Frustration among ten commuting Pauli strings on five qubits

Each site has a spin ½ with Pauli matrices X, Y, Z, and a string is a product of these. Using the relations among its commuting terms, find the lowest eigenvalue E₀ of
  (a) H = Y₁Y₂ − Y₄Y₅ − Z₁X₂X₃ + 2Y₁Z₃Y₄ − 2Y₁Z₃Y₅ − 2X₃X₄Z₅ − 2Z₁Z₂Y₃Y₄ − 2Y₁Y₂Y₄Y₅ − Y₁Y₃Z₄Z₅ − Y₂Y₃Z₄Z₅
  (b) H = −Y₁Y₂ + X₄Y₅ + Z₁X₂X₃ − Y₁Z₃Y₅ − Y₂Z₃X₄ − Y₂Z₃Y₅ − X₃Y₄Z₅ − X₃Z₄X₅ − X₁X₂Y₃X₄ − X₁X₂Y₃Y₅
  (c) H = −4Y₁X₂ − 3Y₄Y₅ − 3Z₁Y₂X₃ − 2Y₁Z₃Y₄ − 2Y₁Z₃Y₅ − 2X₂Z₃Y₄ − 5X₃Z₄X₅ + 4Z₁Y₂Z₄X₅ − 3Y₁Y₃X₄X₅ − 4X₂Y₃X₄X₅
  (d) H = −3X₁X₂ − 2Y₄Y₅ + 2Y₁Z₂Z₃ − 2X₁X₃Y₄ + 3X₁X₃Y₅ − 2X₂X₃Y₄ − 3X₂X₃Y₅ − Z₃X₄X₅ − 2Z₃Z₄Z₅ + 2Y₁Z₂X₄X₅

(a) Give each string the sign that H favours: g₁ = −Y₁Y₂, g₂ = Y₄Y₅, g₃ = Z₁X₂X₃, g₄ = −Y₁Z₃Y₄, g₅ = Y₁Z₃Y₅, g₆ = X₃X₄Z₅, g₇ = Z₁Z₂Y₃Y₄, g₈ = Y₁Y₂Y₄Y₅, g₉ = Y₁Y₃Z₄Z₅, g₁₀ = Y₂Y₃Z₄Z₅. With the projectors uₖ = (1 − gₖ)/2,
  H = −15 + 2u₁ + 2u₂ + 2u₃ + 4u₄ + 4u₅ + 4u₆ + 4u₇ + 4u₈ + 2u₉ + 2u₁₀.

Where a product is −1, at least one factor is −1. Among the frustrated products are
  g₁g₉g₁₀ = (−Y₂Y₃Z₄Z₅)(Y₂Y₃Z₄Z₅) = −1, so u₁ + u₉ + u₁₀ ≥ 1
  g₂g₄g₅ = (−Y₁Z₃Y₅)(Y₁Z₃Y₅) = −1, so u₂ + u₄ + u₅ ≥ 1
With weights 2 and 2 they add up to 2u₁ + 2u₂ + 2u₄ + 2u₅ + 2u₉ + 2u₁₀ ≥ 4. No coefficient exceeds H's, so E₀ ≥ −15 + 4 = −11.

The strings g₁, g₂, g₃, g₄ and g₆ are independent, so some state has g₁ = g₃ = g₄ = g₆ = 1, g₂ = −1. In it
  g₅ = −g₂g₄ = 1
  g₇ = g₁g₃g₄ = 1
  g₈ = −g₁g₂ = 1
  g₉ = −g₄g₆ = −1
  g₁₀ = g₁g₄g₆ = 1
It pays for g₂ and g₉, and has energy −15 + 2 + 2 = −11. The bounds meet, so E₀ = −11.

(b) Let g₁ = Y₁Y₂, g₂ = −X₄Y₅, g₃ = −Z₁X₂X₃, g₄ = Y₁Z₃Y₅, g₅ = Y₂Z₃X₄, g₆ = Y₂Z₃Y₅, g₇ = X₃Y₄Z₅, g₈ = X₃Z₄X₅, g₉ = X₁X₂Y₃X₄, g₁₀ = X₁X₂Y₃Y₅. Then
  H = −10 + 2u₁ + 2u₂ + 2u₃ + 2u₄ + 2u₅ + 2u₆ + 2u₇ + 2u₈ + 2u₉ + 2u₁₀.

Among the frustrated products are
  g₂g₉g₁₀ = (−X₁X₂Y₃Y₅)(X₁X₂Y₃Y₅) = −1, so u₂ + u₉ + u₁₀ ≥ 1
  g₅g₆g₇g₈ = (X₄Y₅)(X₃Y₄Z₅)(X₃Z₄X₅) = (−X₃Z₄X₅)(X₃Z₄X₅) = −1, so u₅ + u₆ + u₇ + u₈ ≥ 1
With weights 2 and 2 they add up to 2u₂ + 2u₅ + 2u₆ + 2u₇ + 2u₈ + 2u₉ + 2u₁₀ ≥ 4, so E₀ ≥ −10 + 4 = −6.

The strings g₁, g₂, g₃, g₄ and g₇ are independent, so some state has g₁ = g₂ = g₃ = g₄ = g₇ = 1. In it
  g₅ = −g₁g₂g₄ = −1
  g₆ = g₁g₄ = 1
  g₈ = g₂g₇ = 1
  g₉ = −g₂g₃g₄ = −1
  g₁₀ = g₃g₄ = 1
It pays for g₅ and g₉, and has energy −10 + 2 + 2 = −6. The bounds meet, so E₀ = −6.

(c) Let g₁ = Y₁X₂, g₂ = Y₄Y₅, g₃ = Z₁Y₂X₃, g₄ = Y₁Z₃Y₄, g₅ = Y₁Z₃Y₅, g₆ = X₂Z₃Y₄, g₇ = X₃Z₄X₅, g₈ = −Z₁Y₂Z₄X₅, g₉ = Y₁Y₃X₄X₅, g₁₀ = X₂Y₃X₄X₅. Then
  H = −32 + 8u₁ + 6u₂ + 6u₃ + 4u₄ + 4u₅ + 4u₆ + 10u₇ + 8u₈ + 6u₉ + 8u₁₀.

Among the frustrated products are
  g₃g₇g₈ = (Z₁Y₂Z₄X₅)(−Z₁Y₂Z₄X₅) = −1, so u₃ + u₇ + u₈ ≥ 1
  g₆g₇g₁₀ = (−X₂Y₃X₄X₅)(X₂Y₃X₄X₅) = −1, so u₆ + u₇ + u₁₀ ≥ 1
With weights 6 and 4 they add up to 6u₃ + 4u₆ + 10u₇ + 6u₈ + 4u₁₀ ≥ 10, so E₀ ≥ −32 + 10 = −22.

The strings g₁, g₂, g₃, g₄ and g₇ are independent, so some state has g₁ = g₂ = g₃ = g₄ = 1, g₇ = −1. In it
  g₅ = g₂g₄ = 1
  g₆ = g₁g₄ = 1
  g₈ = −g₃g₇ = 1
  g₉ = −g₄g₇ = 1
  g₁₀ = −g₁g₄g₇ = 1
It pays for g₇, and has energy −32 + 10 = −22. The bounds meet, so E₀ = −22.

(d) Let g₁ = X₁X₂, g₂ = Y₄Y₅, g₃ = −Y₁Z₂Z₃, g₄ = X₁X₃Y₄, g₅ = −X₁X₃Y₅, g₆ = X₂X₃Y₄, g₇ = X₂X₃Y₅, g₈ = Z₃X₄X₅, g₉ = Z₃Z₄Z₅, g₁₀ = −Y₁Z₂X₄X₅. Then
  H = −22 + 6u₁ + 4u₂ + 4u₃ + 4u₄ + 6u₅ + 4u₆ + 6u₇ + 2u₈ + 4u₉ + 4u₁₀.

Among the frustrated products are
  g₁g₅g₇ = (−X₂X₃Y₅)(X₂X₃Y₅) = −1, so u₁ + u₅ + u₇ ≥ 1
  g₂g₈g₉ = (−Z₃Z₄Z₅)(Z₃Z₄Z₅) = −1, so u₂ + u₈ + u₉ ≥ 1
  g₂g₃g₉g₁₀ = (−Y₁Z₂Z₃Y₄Y₅)(Z₃Z₄Z₅)(−Y₁Z₂X₄X₅) = (Y₁Z₂X₄X₅)(−Y₁Z₂X₄X₅) = −1, so u₂ + u₃ + u₉ + u₁₀ ≥ 1
With weights 6, 2 and 2 they add up to 6u₁ + 4u₂ + 2u₃ + 6u₅ + 6u₇ + 2u₈ + 4u₉ + 2u₁₀ ≥ 10, so E₀ ≥ −22 + 10 = −12.

The strings g₁, g₂, g₃, g₄ and g₈ are independent, so some state has g₁ = g₂ = g₃ = g₄ = g₈ = 1. In it
  g₅ = −g₂g₄ = −1
  g₆ = g₁g₄ = 1
  g₇ = g₁g₂g₄ = 1
  g₉ = −g₂g₈ = −1
  g₁₀ = g₃g₈ = 1
It pays for g₅ and g₉, and has energy −22 + 6 + 4 = −12. The bounds meet, so E₀ = −12.